Sums of squares for a spin-½ chain with XZ and YY terms

Each site n ∈ ℤ has a spin ½, with Pauli matrices Xₙ, Yₙ, Zₙ, and

H = Σₙ [−XₙZₙ₊₁ − YₙYₙ₊₁].

Bound the ground-state energy per site, e, by writing H as a constant plus squares.

Bounds are rounded outwards (lower ones down, upper ones up), but values after ≈ are rounded to the nearest. Gaps come from the printed numbers, unless stated otherwise.

Term by term, e ≥ −2. Anticommuting terms do better: (−X₁Z₂ − Y₂Y₃)² = 2, so e ≥ −√2 ≥ −1.415.

A square A†A has a nonnegative mean, and a Pauli string's lies in [−1, 1]. Write ≃ for equality once summed over translates.
A = 5 − 4Y₁Y₂ − 3X₂Z₃ − X₁X₃ has A†A = 51 − 40Y₁Y₂ − 30X₂Z₃ − 10X₁X₃ ≃ 51 − 30X₁Z₂ − 40Y₁Y₂ − 10X₁X₃.
B = 6 − 4X₁Z₂ − X₂Z₃ − 4Y₂Y₃ + X₁X₃ has B†B = 70 − 48X₁Z₂ − 12X₂Z₃ − 48Y₂Y₃ + 12X₁X₃ ≃ 70 − 60X₁Z₂ − 48Y₁Y₂ + 12X₁X₃.
The summand of H is then ≃ (1/80) A†A + (1/96) B†B − 41/30, so e ≥ −41/30 ≈ −1.3667.

Matrix-product states of bond dimension χ give e ≤ −1.164 (χ = 2), −1.224 (χ = 4), −1.234 (χ = 8) and −1.235 (χ = 16 to 32). From its unrounded means, the best has ⟨A†A⟩ = 4.93 and ⟨B†B⟩ = 6.7. With their weights these contribute 0.062 + 0.070 = 0.132, which up to rounding is its excess over −41/30. The best product state found has −1.000, which puts the correlation energy at about 0.235. Gaps to −1.235 below are fractions of that.

A semidefinite program finds the best squares built from all strings, of limited length, in a window of sites, with leftover terms of H bounded by their size:

most factors | most sites spanned | window | strings | e ≥ | gap | time
1 | 1 | 4 | 13 | −2 | 326% | 0.02 s
1 | 1 | 12 | 37 | −2 | 326% | 0.02 s
2 | 2 | 4 | 40 | −1.3661 | 56% | 0.02 s
2 | 2 | 10 | 112 | −1.284 | 21% | 0.08 s
2 | 3 | 6 | 100 | −1.291 | 24% | 0.06 s
3 | 3 | 4 | 112 | −1.3661 | 56% | 0.04 s
3 | 3 | 6 | 208 | −1.286 | 22% | 0.2 s
2 | 3 | 10 | 184 | −1.272 | 16% | 0.3 s
3 | 3 | 8 | 304 | −1.261 | 11% | 0.8 s
3 | 3 | 12 | 496 | −1.250 | 6.4% | 5 s
3 | 4 | 6 | 397 | −1.286 | 22% | 0.6 s
4 | 4 | 6 | 640 | −1.286 | 22% | 3 s

So −1.250 ≤ e ≤ −1.235. The lower bound comes from the row (3, 3, 12), by a separate certificate that is not printed. The row (2, 3, 10) falls from −1.272 to −1.283 when the squares may not use Zₙ anywhere, −1.283 without Xₙ, −1.274 without YₙZₙ₊₁, −1.274 without XₙYₙ₊₁, −1.273 without YₙXₙ₊₁, −1.273 without ZₙYₙ₊₁ and −1.273 without Yₙ. Dropping YₙYₙ₊₁ alone widens its unrounded gap by under 1%. Other strings, which it uses no more than these, were not tested.

uncertified mean | best row's optimum | trial state
XₙZₙ₊₁ | 0.466 | 0.441
YₙYₙ₊₁ | 0.783 | 0.794
XₙXₙ₊₂ | 0.121 | 0.108